³⁵Cl in the d5/2–s1/2–d3/2 shell model with a contact force

³⁵Cl is modelled as nine protons and ten neutrons outside an inert ¹⁶O core, in the finite basis of the orbits 0d5/2, 1s1/2 and 0d3/2 at ε = 0, 0.9 and 5.1 MeV. They interact only through the contact force −C b³ δ(r₁ − r₂), for oscillator orbitals of length b, with C = 60 MeV for pairs of isospin 0 and 80 MeV for isospin 1. Bound the ground-state energy E, the lowest of 1,935 levels.

Bounds are rounded outwards (lower ones down, upper ones up). Gaps come from the printed numbers.

Diagonal elements of the interaction V, in MeV:
d5/2–d5/2, J = 0…5: −4.00, −1.63, −0.91, −0.91, −0.38, −1.43
d5/2–s1/2, J = 2, 3: −0.48, −1.19 (T = 0) and −0.95, 0 (T = 1)
d5/2–d3/2, J = 1…4: −3.60, −1.43, −0.74, −1.43 (T = 0) and 0, −0.46, 0, −1.52 (T = 1)
s1/2–s1/2, J = 0, 1: −3.25, −2.44
s1/2–d3/2, J = 1, 2: −1.19, −0.71 (T = 0) and 0, −0.63 (T = 1)
d3/2–d3/2, J = 0…3: −2.67, −1.20, −0.53, −1.20
Between J = 0 pairs in d5/2, s1/2, d3/2, V ≈ [−4.00, −1.37, −3.27; −1.37, −3.25, −1.12; −3.27, −1.12, −2.67].

Average over all determinants of protons (d5/2)⁶ (s1/2)² (d3/2)¹, neutrons (d5/2)⁶ (s1/2)² (d3/2)². Pair counts times means of the unrounded V, isospin 0 then 1, are 21·(−1.28575) + 45·(−0.80002) for d5/2–d5/2, 12·(−0.89288) + 36·(−0.39684) for d5/2–s1/2, 9·(−1.50004) + 27·(−0.66668) for d5/2–d3/2, 3·(−2.44054) + 3·(−3.25405) for s1/2–s1/2, 3·(−0.89288) + 9·(−0.39684) for s1/2–d3/2 and 1.25·(−1.20003) + 1.75·(−0.88891) for d3/2–d3/2. With Σε = 18.9, this centroid gives E ≤ −126.99.

H is the sum over 171 pairs of V + (ε₁ + ε₂)/18, whose lowest eigenvalues, with their (J, T), are at least −7.225 (0, 1), −5.365 (1, 0), −2.760 (2, 1) and −2.384 (0, 1). So E ≥ 171·(−7.225) ≥ −1235.48. By Sasaki's bound one pair state holds at most (19 − 1)/2 = 9 pairs, so filling the multiplets gives E ≥ 27·(−7.225) + 27·(−5.365) + 117·(−2.760) ≥ −662.85.

Minimizing ⟨H⟩ over two-body density matrices that obey necessary conditions gives a lower bound. Coupled to good angular momentum, the matrix has 63 entries, with ⟨T²⟩ ≥ 3/4. D, Q and G require ⟨O†O⟩ ≥ 0 for O = aa, a†a† and a†a, and T1 and T2 require ⟨O†O + OO†⟩ ≥ 0 for a†a†a† and a†a†a, in blocks labelled by the rank and isospin of O. Where a row's optimum clearly violates a block not yet imposed, one is named.
conditions | blocks, largest size | E ≥ | gap | violated eigenvalue | time
D | 10, 5 | −1235.34 | 17218% | G(1, 0): −14 | 30 ms
DQ | 20, 5 | −177.40 | 688% | G(1, 0): −0.94 | 50 ms
DG | 22, 8 | −141.25 | 123% | Q(1, 0): −0.14 | 70 ms
DQG | 32, 8 | −138.28 | 76% | T2(3/2, 1/2): −0.059 | 80 ms
+T1 | 45, 22 | −138.28 | 76% | T2(3/2, 1/2): −0.059 | 0.2 s
+T2 | 60, 66 | −136.76 | 53% | – | 0.7 s
From above, Hartree–Fock (0.2 s) gives −128.65 and diagonalization (1,935 states, 0.4 s) gives −133.39. So −136.76 ≤ E ≤ −133.39 MeV, with the lower bound from the +T2 row, whose own certificate isn't printed. Gaps to that upper bound are shares of 6.40 MeV, the trial state's gain below the centroid.

In the trial state, the DQG certificate's squares make up its gap of 4.89 MeV (G 83%, Q 17%). Of its 12 G blocks, these matter most. Listed, from unrounded values, are the lowest eigenvalue at the DQ optimum, the MeV lost if the block is dropped, its squares' value in the trial state, and the main transitions in its leading square.
block | eigenvalue | loss | value | transitions
(1, 0) | −0.94 | 7.5 | 1.11 | 74% d5/2→d5/2, 12% d3/2→d5/2, 9% s1/2→s1/2
(3, 0) | −0.94 | 2.4 | 1.23 | 45% d5/2→d5/2, 32% d3/2→d5/2, 17% d3/2→d3/2
(2, 0) | −0.66 | 1.6 | 0.63 | 42% s1/2→d5/2, 32% d5/2→s1/2, 21% d3/2→s1/2
(1, 1) | −0.10 | 0.75 | 0.85 | 48% d3/2→d5/2, 25% d5/2→d5/2, 16% s1/2→s1/2
(4, 0) | −0.65 | 0.084 | 0.20 | 80% d3/2→d5/2, 20% d5/2→d3/2

The orbits' occupations (uncertified), and the number of pairs in the fullest J = 0 isotriplet, with I the total spin:
optimum | d5/2 | s1/2 | d3/2 | pairs | ⟨I²⟩
DQ | 10.14 | 3.36 | 5.49 | 11.61 | −78.4
DQG | 10.92 | 3.57 | 4.51 | 3.87 | 0.005
+T1 | 10.92 | 3.57 | 4.51 | 3.87 | 0.005
+T2 | 11.07 | 3.69 | 4.24 | 3.51 | 0.5
Hartree–Fock | 11.77 | 3.90 | 3.33 | 2.89 | 10.1
diagonalization | 11.33 | 3.83 | 3.84 | 3.18 | 3.8
The +T2 optimum is still no state, as an odd number of nucleons has ⟨I²⟩ ≥ 3/4.

With ⟨H⟩ ≤ −133.39 added, the last rung proves that the lowest state has, on average, 9.63 to 11.94 nucleons in d5/2, 1.97 to 4.00 in s1/2 and 3.11 to 5.95 in d3/2. So d5/2 holds at least 0.06 fewer than the 12 of simple filling.